Freezing one spin at a time: a lower bound for an 11-site piece of the triangular lattice in the attractive Hubbard model

The sites, with one orbital each, lie on a triangular grid:

             1
               2
 3   4   5       6   7
   8       9  10  11

The 13 nearest-neighbour bonds are 1–2, 3–4–5, 6–7, 9–10–11, 2–6, 3–8, 4–8, 5–9, 6–10, 6–11 and 7–11. The Hamiltonian is H = −t Σ hᵢⱼ + U Σ nᵢ↑nᵢ↓, where hᵢⱼ = Σσ (c†ᵢσ cⱼσ + h.c.) hops along a bond. Here t = −1 and U = −4, so energies are in units of |t|.

We bound E₀, the lowest energy of this finite lattice model with six electrons, from below using only 11×11 matrices.

Bounds are rounded outwards (lower ones down, upper ones up), unless marked “about”. Gaps and percentages come from the printed numbers.

The one-electron levels are −2.039, −1.675, −1.391, −1, −0.746, −0.539, 0.135, 1, 1.255, 2.214 and 2.785, so six free electrons close a shell below a gap of 0.391. Minimizing the one-body part and the interaction separately gives about −22.21. From above, the best determinant found gives −16.010 and a Lanczos vector of spin 0 over 27,225 determinants gives E₀ ≤ −16.909, a correlation energy of 0.899.

Every multiplet has a state with three electrons of each spin. Write H = H↑ + H↓, where H↑ has the up spins' one-body terms and half of the interaction. The down electrons don't move in H↑ (a Falicov–Kimball model), so its minimum is found by freezing them on three sites, lowering those by 2, and filling the lowest three levels. H↓ has the same minimum. There are 165 patterns, in 129 symmetry classes, and all were bounded in interval arithmetic in <0.01 s. These are the lowest eight and the highest two. A bond is cut if just one of its ends holds a frozen electron.

frozen on | equivalent patterns | bonds cut | moving electrons there | energy ≥
{4, 6, 11} | 1 | 8 | 2.28 | −8.8391
{5, 6, 11} | 1 | 7 | 2.25 | −8.7368
{4, 6, 10} | 1 | 8 | 2.25 | −8.7260
{4, 6, 9} | 1 | 9 | 2.33 | −8.6459
{2, 4, 10} | 1 | 8 | 2.26 | −8.6405
{6, 9, 11} | 1 | 7 | 2.29 | −8.5896
{5, 6, 10} | 1 | 7 | 2.24 | −8.5613
{2, 4, 11} | 1 | 8 | 2.24 | −8.5529
{1, 2, 7} | 1 | 3 | 1.72 | −7.6904
{1, 2, 9} | 1 | 3 | 1.96 | −7.6828

With {4, 6, 11} frozen, the filled levels are −3.214, −2.920 and −2.706, and the next is −1.127. Before rounding, the filled levels add up to the table's first energy, so E₀ ≥ 2×(−8.8391) = −17.6782. That closes 85% of the distance from −22.21 to the upper bound and leaves 86% of the correlation energy.

Nothing yet makes the frozen and the moving electrons share one density, as the two spins do at Sᶻ = 0 in any multiplet. Adding Σ wᵢ(nᵢ↑ − nᵢ↓) to H↑ and subtracting it from H↓ leaves H unchanged, and keeps the halves mirror images. A moving electron now pays wᵢ and a frozen one −wᵢ. The table gives mean densities per spin and site for the pattern above, each rounded on its own, and tuned values of w, with w₁ = 0.

equivalent sites | frozen | moving | trial state | w
1 | 0 | 0.01 | 0.02 | 0
2 | 0 | 0.09 | 0.19 | −0.64
3, 8 | 0 | 0.05 | 0.07 | −0.26
4 | 1 | 0.77 | 0.52 | −0.93
5 | 0 | 0.12 | 0.28 | −0.64
6 | 1 | 0.73 | 0.62 | −1
7 | 0 | 0.15 | 0.14 | −0.2
9 | 0 | 0.05 | 0.14 | −0.37
10 | 0 | 0.20 | 0.38 | −0.66
11 | 1 | 0.78 | 0.55 | −0.88

lowest patterns now | bonds cut | filled levels' sum ≥ | Σw over the pattern | energy ≥
{7, 9, 11} | 5 | −9.9991 | −1.45 | −8.5491
{5, 6, 11} | 7 | −11.0684 | −2.52 | −8.5484
{2, 4, 10} | 8 | −10.7781 | −2.23 | −8.5481
{4, 6, 9} | 9 | −10.8474 | −2.3 | −8.5474
{1, 4, 10} | 7 | −10.1373 | −1.59 | −8.5473
{3, 8, 10} | 5 | −9.7261 | −1.18 | −8.5461

So E₀ ≥ 2×(−8.5491) = −17.0982, and the gap shrinks by 75%, to 21% of the correlation energy. For other U and electron numbers N the same steps give:

U | N | a lowest pattern at w = 0 | bonds cut | E₀ ≥ | with tuned w | E₀ ≤ (determinant)
0.5 | 6 | {1, 3, 8} | 3 | −10.097 | −9.763 | −9.707
2 | 6 | {1, 3, 8} | 3 | −9.875 | −9.040 | −8.514
4 | 6 | {1, 3, 8} | 3 | −9.716 | −8.822 | −7.771
8 | 6 | {1, 3, 8} | 3 | −9.566 | −8.675 | −7.408
16 | 6 | {1, 3, 8} | 3 | −9.455 | −8.591 | −7.390
−4 | 2 | {6} | 4 | −6.184 | −5.897 | −5.559
−4 | 4 | {4, 6} | 7 | −11.998 | −11.593 | −10.813
−4 | 8 | {4, 6, 9, 11} | 10 | −22.664 | −22.199 | −20.785
−4 | 10 | {3, 4, 6, 9, 11} | 10 | −27.536 | −27.055 | −25.335
−4 | 12 | {1, 3, 4, 6, 9, 11} | 11 | −32.185 | −31.688 | −29.781